Three Coulomb attractions of strengths 1, 4 and 2 between masses 1, 2 and 3

In the 3D continuum (ħ = 1), three particles with masses 1, 2 and 3 have
H = p₁²/2 + p₂²/4 + p₃²/6 − 1/r₁₂ − 4/r₁₃ − 2/r₂₃.
E is the bottom of the spectrum at zero total momentum.

Final and intermediate bounds are rounded outwards (lower ones down, upper ones up), with their coefficients rounded in the safe direction and the minima after the result to the nearest. Gaps come from the printed bounds.

1. Pairs. If the momentum k is conjugate to a separation r, then ak² − g/r is a hydrogen atom, so at least −g²/(4a). A sum of such terms is at least the sum of their minima. If each particle splits its kinetic energy equally among its pairs, they get a = 3/8, 1/3, 5/24, and E ≥ −(1/(3/8) + 16/(1/3) + 4/(5/24))/4 = −262/15 ≥ −17.467.

2. Pairs at zero total momentum. Each of these momenta is conjugate to its pair's separation, and is squared using p₁ + p₂ + p₃ = 0:
k₁₂ = 0.46p₁ − 0.54p₂, k₁₂² = 0.46p₁² + 0.54p₂² − 0.2484p₃²
k₁₃ = 3p₁/4 − p₃/4, k₁₃² = 3p₁²/4 − 3p₂²/16 + p₃²/4
k₂₃ = 0.8p₂ − p₃/5, k₂₃² = −0.16p₁² + 0.8p₂² + p₃²/5
The kinetic energy is at least 0.201k₁₂² + 0.611k₁₃² + 0.319k₂₃², term by term:
p₁²: 0.46·0.201 + (3/4)·0.611 − 0.16·0.319 ≤ 1/2
p₂²: 0.54·0.201 − (3/16)·0.611 + 0.8·0.319 ≤ 1/4
p₃²: −0.2484·0.201 + (1/4)·0.611 + 0.2·0.319 ≤ 1/6
So E ≥ −(1/0.201 + 16/0.611 + 4/0.319)/4 ≥ −10.926.

3. Local energy. The positive ψ = exp(−2r₁₂/3 − 3r₁₃ − 2.4r₂₃) cancels every 1/r, and by Barta's inequality E is at least the least value of
Hψ/ψ = −1/3 − 6 − 2.4 − 2·cos θ₁ − 0.8·cos θ₂ − 2.4·cos θ₃,
where θᵢ is the triangle's angle at i. With unit vectors eᵢ along the opposite sides, taken round the triangle, Σ wᵢ cos θᵢ = w₁w₂w₃(Σ 1/wᵢ² − |Σ eᵢ/wᵢ|²)/2. Here that vector's length is at least 5/4 − 5/12 − 1/2 ≥ 0, so the cosine terms are largest on a line with particle 2 in the middle, where they give 2.4 + 2 − 0.8 = 3.6. So E ≥ −12.334.

4. A trial state. Any state's mean energy bounds E from above. Put r₁₂ = x + y, r₁₃ = x + z, r₂₃ = y + z, with volume r₁₂r₁₃r₂₃ dx dy dz. For the weight exp(−αx − βy − γz), let Π = αβγ. In units of 1/Π³, the overlap (the integral of 1) is 2(α + β + γ)(αβ + αγ + βγ) − 4Π, and the integral of 1/r₁₂ is 2α²β² + (α + β + γ)Π. By parts, ψ = e^(−F) has ⟨p²⟩ = ⟨∇²F⟩/2. Take ψ = exp(−r₁₂ − 3r₁₃ − 5r₂₃/2).
ψ² has (α, β, γ) = (8, 7, 11), Π = 616 and overlap 2·26·221 − 4·616 = 9028. 1/r₁₂ gives 2·56² + 16016 = 22288, 1/r₁₃ gives 2·88² + 16016 = 31504 and 1/r₂₃ gives 2·77² + 16016 = 27874.
Then p₁² gives 22288 + 3·31504 = 116800, p₂² gives 22288 + (5/2)·27874 = 91973 and p₃² gives 3·31504 + (5/2)·27874 = 164197. The kinetic energy is (1/2)·116800 + (1/4)·91973 + (1/6)·164197 = 1305113/12 and the net attraction is 22288 + 4·31504 + 2·27874 = 204052.
Multiplying the exponents by λ gives ⟨H⟩ ≤ 12.0470λ² − 22.6021λ. At λ ≈ 0.9381, E ≤ −22.6021²/(4·12.0470) ≤ −10.601.

Result: −10.926 ≤ E ≤ −10.601. Relative to the trial state's total binding, 10.601, the gaps are 64.8% (equal shares), 3.1% (tuned shares) and 16.3% (local energy). A large basis gives −10.623 (uncertified), 0.303 above the lower bound and 0.022 below the upper.

In the trial state at λ = 0.9381, ⟨p₁²⟩ ≈ 11.3854, ⟨p₂²⟩ ≈ 8.96535 and ⟨p₃²⟩ ≈ 16.0056. The pair terms of step 2 then average:
12: 0.201·6.10278 − 2.31595 ≈ −1.089, against the minimum −1.244
13: 0.611·10.8594 − 4·3.27358 ≈ −6.459, against the minimum −6.547
23: 0.319·8.55174 − 2·2.89639 ≈ −3.065, against the minimum −3.135

Second case. Three particles with masses 1, 2 and 3 have
H = p₁²/2 + p₂²/4 + p₃²/6 − 1/r₁₂ − 6/r₁₃ − 1/r₂₃.

1. Pairs. If each particle splits its kinetic energy equally among its pairs, they get a = 3/8, 1/3, 5/24, and E ≥ −(1/(3/8) + 36/(1/3) + 1/(5/24))/4 = −433/15 ≥ −28.87.

2. Pairs at zero total momentum.
k₁₂ = p₁/5 − 0.8p₂, k₁₂² = p₁²/5 + 0.8p₂² − 0.16p₃²
k₁₃ = 0.7p₁ − 0.3p₃, k₁₃² = 0.7p₁² − 0.21p₂² + 0.3p₃²
k₂₃ = 0.97p₂ − 0.03p₃, k₂₃² = −0.0291p₁² + 0.97p₂² + 0.03p₃²
The kinetic energy is at least 0.23k₁₂² + 0.657k₁₃² + 0.21k₂₃², term by term:
p₁²: 0.2·0.23 + 0.7·0.657 − 0.0291·0.21 ≤ 1/2
p₂²: 0.8·0.23 − 0.21·0.657 + 0.97·0.21 ≤ 1/4
p₃²: −0.16·0.23 + 0.3·0.657 + 0.03·0.21 ≤ 1/6
So E ≥ −(1/0.23 + 36/0.657 + 1/0.21)/4 ≥ −15.98.

3. Local energy. The positive ψ = exp(−2r₁₂/3 − 9r₁₃/2 − 1.2r₂₃) cancels every 1/r, and by Barta's inequality E is at least the least value of
Hψ/ψ = −1/3 − 27/2 − 0.6 − 3·cos θ₁ − 0.4·cos θ₂ − 1.8·cos θ₃,
where θᵢ is the triangle's angle at i. With unit vectors eᵢ along the opposite sides, taken round the triangle, Σ wᵢ cos θᵢ = w₁w₂w₃(Σ 1/wᵢ² − |Σ eᵢ/wᵢ|²)/2. Here that vector's length is at least 5/2 − 1/3 − 5/9 ≥ 0, so the cosine terms are largest on a line with particle 2 in the middle, where they give 3 + 1.8 − 0.4 = 4.4. So E ≥ −18.84.

4. A trial state. Take ψ = exp(−r₁₂/2 − 3r₁₃ − r₂₃).
ψ² has (α, β, γ) = (7, 3, 8), Π = 168 and overlap 2·18·101 − 4·168 = 2964. 1/r₁₂ gives 2·21² + 3024 = 3906, 1/r₁₃ gives 2·56² + 3024 = 9296 and 1/r₂₃ gives 2·24² + 3024 = 4176.
Then p₁² gives (1/2)·3906 + 3·9296 = 29841, p₂² gives (1/2)·3906 + 4176 = 6129 and p₃² gives 3·9296 + 4176 = 32064. The kinetic energy is (1/2)·29841 + (1/4)·6129 + (1/6)·32064 = 87187/4 and the net attraction is 3906 + 6·9296 + 4176 = 63858.
Multiplying the exponents by λ gives ⟨H⟩ ≤ 7.3539λ² − 21.544λ. At λ ≈ 1.465, E ≤ −21.544²/(4·7.3539) ≤ −15.77.

Result: −15.98 ≤ E ≤ −15.77. Relative to the trial state's total binding, 15.77, the gaps are 83.1% (equal shares), 1.3% (tuned shares) and 19.5% (local energy). A large basis gives −15.81 (uncertified).

In the trial state at λ = 1.465, ⟨p₁²⟩ ≈ 21.608, ⟨p₂²⟩ ≈ 4.4380 and ⟨p₃²⟩ ≈ 23.217. The pair terms of step 2 then average:
12: 0.23·4.1573 − 1.9306 ≈ −0.97, against the minimum −1.09
13: 0.657·21.159 − 6·4.5947 ≈ −13.67, against the minimum −13.70
23: 0.21·4.3726 − 2.0640 ≈ −1.15, against the minimum −1.19

Third case. Three particles with masses 1, 2 and 3 have
H = p₁²/2 + p₂²/4 + p₃²/6 − 2/r₁₂ − 2/r₁₃ − 1/r₂₃.

1. Pairs. If each particle splits its kinetic energy equally among its pairs, they get a = 3/8, 1/3, 5/24, and E ≥ −(4/(3/8) + 4/(1/3) + 1/(5/24))/4 = −103/15 ≥ −6.867.

2. Pairs at zero total momentum.
k₁₂ = 0.53p₁ − 0.47p₂, k₁₂² = 0.53p₁² + 0.47p₂² − 0.2491p₃²
k₁₃ = 0.6p₁ − 0.4p₃, k₁₃² = 0.6p₁² − 0.24p₂² + 0.4p₃²
k₂₃ = 0.6p₂ − 0.4p₃, k₂₃² = −0.24p₁² + 0.6p₂² + 0.4p₃²
The kinetic energy is at least 0.49k₁₂² + 0.492k₁₃² + 0.229k₂₃², term by term:
p₁²: 0.53·0.49 + 0.6·0.492 − 0.24·0.229 ≤ 1/2
p₂²: 0.47·0.49 − 0.24·0.492 + 0.6·0.229 ≤ 1/4
p₃²: −0.2491·0.49 + 0.4·0.492 + 0.4·0.229 ≤ 1/6
So E ≥ −(4/0.49 + 4/0.492 + 1/0.229)/4 ≥ −5.166.

3. Local energy. The positive ψ = exp(−4r₁₂/3 − 3r₁₃/2 − 1.2r₂₃) cancels every 1/r, and by Barta's inequality E is at least the least value of
Hψ/ψ = −4/3 − 3/2 − 0.6 − 2·cos θ₁ − 0.8·cos θ₂ − 0.6·cos θ₃,
where θᵢ is the triangle's angle at i. Dropping the square leaves (2·0.8/0.6 + 2·0.6/0.8 + 0.8·0.6/2)/2 = 661/300. So E ≥ −5.637.

4. A trial state. Take ψ = exp(−3r₁₂/2 − 2r₁₃ − 2r₂₃).
ψ² has (α, β, γ) = (7, 7, 8), Π = 392 and overlap 2·22·161 − 4·392 = 5516. 1/r₁₂ gives 2·49² + 8624 = 13426, 1/r₁₃ gives 2·56² + 8624 = 14896 and 1/r₂₃ gives 2·56² + 8624 = 14896.
Then p₁² gives (3/2)·13426 + 2·14896 = 49931, p₂² gives (3/2)·13426 + 2·14896 = 49931 and p₃² gives 2·14896 + 2·14896 = 59584. The kinetic energy is (1/2)·49931 + (1/4)·49931 + (1/6)·59584 = 568547/12 and the net attraction is 2·13426 + 2·14896 + 14896 = 71540.
Multiplying the exponents by λ gives ⟨H⟩ ≤ 8.5894λ² − 12.969λ. At λ ≈ 0.7549, E ≤ −12.969²/(4·8.5894) ≤ −4.895.

Result: −5.166 ≤ E ≤ −4.895. Relative to the trial state's total binding, 4.895, the gaps are 40.3% (equal shares), 5.5% (tuned shares) and 15.2% (local energy). A large basis gives −4.914 (uncertified).

Since ⟨k²⟩ ≥ ⟨1/r⟩², step 2 also shows that the true ground state has Σ a(⟨1/r⟩ − g/(2a))² ≤ 5.166 − 4.895 = 0.271. Hence
⟨1/r₁₂⟩ lies within √(0.271/0.49) of 2/(2·0.49), so between 1.29 and 2.79; the trial state has 1.84.
⟨1/r₁₃⟩ lies within √(0.271/0.492) of 2/(2·0.492), so between 1.29 and 2.78; the trial state has 2.04.
⟨1/r₂₃⟩ lies within √(0.271/0.229) of 1/(2·0.229), so between 1.09 and 3.28; the trial state has 2.04.